Delsarte–Yudin bounds for 19 axes on ℝP² with the flat-topped repulsion exp(−(r/0.8)⁴)

N = 19 undirected axes in ℝ³ act as classical particles. Two at an angle θ have the distance r = sin θ. The energy E sums exp(−(r/0.8)⁴) over all 171 pairs, and E₀ is its minimum. Particles may coincide.

Bounds are rounded outwards (lower ones down, upper ones up). Gaps and the slack on the trial come from the printed bounds, and shares of the slack are rounded so that they add up.

Write exp(−(r/0.8)⁴) as f(t), with t = cos²θ. The zonal polynomials of ℝP² are P₁ = (3t − 1)/2, P₂ = (35t² − 30t + 3)/8, P₃ = (231t³ − 315t² + 105t − 5)/16, P₄ = (6435t⁴ − 12012t³ + 6930t² − 1260t + 35)/128, P₅ = (46189t⁵ − 109395t⁴ + 90090t³ − 30030t² + 3465t − 63)/256, … By the addition theorem, each structure factor S_k = 1 + (2/19) Σ_pairs P_k(t) is a sum of squares. For h = Σ c_k P_k,
E = 180.5 c₀ − 9.5 h(1) + Σ_pairs (f − h) + 9.5 Σ_(k≥1) c_k S_k,
so E₀ ≥ 180.5 c₀ − 9.5 h(1) if h ≤ f and c₁, c₂, … ≥ 0. Numerically f = 0.385 + 0.682 P₁ + 0.0504 P₂ − 0.101 P₃ − 0.0227 P₄ + 0.00480 P₅ + 0.00193 P₆ + … The negative P₃ term rules out h = f.

Linear programs find h, and interval arithmetic proves h ≤ f. The dual optimum (uncertified) gives a particle w partners at each contact point t, and its first negative S_k shows the least degree worth trying next.
degree | t (w) with w ≥ 0.01 | f(t) | lower bound | next S_k ≤ −0.002 (k ≤ 30) | seconds
1 | 0.283 (17.7), 1 (0.34) | 0.285, 1 | 51.01 | S₂ = −4.6 | 0.05
2 | 0.2 (15.8), 1 (2.2) | 0.21, 1 | 52.112 | – | 0.04

The best of 300 descents puts the particles on 6 sites, to within r = 0.02: 1 site holding 4 and 5 sites holding 3. Pairs of sites lie at t = 0.183 (×5), 0.190 (×5), 0.228 (×5). Its S_k start 0.020, 0.12, 8.3, 0.063, 2.7, 6.3. Its verified energy gives 52.112 ≤ E₀ ≤ 52.337. Random positions average 65.78, so the correlation energy (the amount that the upper bound saves) is 13.44. Relative to the correlation energy, the gap is 9.9% at degree 1 and 1.7% at 2.

A short certificate is exactly
h = 0.3412 + 0.61 P₁ + 0.048 P₂,
with h ≤ f proved on 8 subintervals. It has h(1) = 0.9992 against f(1) = 1, so E₀ ≥ 52.094. Its slack on the trial is 0.243. From unrounded values, the S_k supply 71.3% of that, including S₁ (48.2%) and S₂ (23.1%). The table shares out the rest, assigning the trial's pairs to the nearest local minimum of f − h.
t | P₁, P₂ | f | h | pairs | share of slack
0.2 | −0.2, −0.2 | 0.2096 | 0.2096 | 150 | 21.8%
1 | 1, 1 | 1.0000 | 0.9992 | 21 | 6.9%

The same h gives E₀ ≥ 0.1706N² − 0.4996N for every N.
N | lower | trial's sites × occupancy | upper
17 | 40.810 | 5×3 + 1×2 | 41.031
18 | 46.2816 | 6×3 | 46.2976
19 | 52.094 | 1×4 + 5×3 | 52.337
20 | 58.248 | 2×4 + 4×3 | 58.619
21 | 64.743 | 3×4 + 3×3 | 65.143

Must particles come close? If all pairs have r ≥ r₀, h ≤ f is only needed there, and degree 30 gives E ≥ 52.131 for r₀ = 0.02, E ≥ 52.235 for r₀ = 0.05 and E ≥ 52.606 for r₀ = 0.1. The last exceeds the upper bound, so every ground state has a pair with r < 0.1.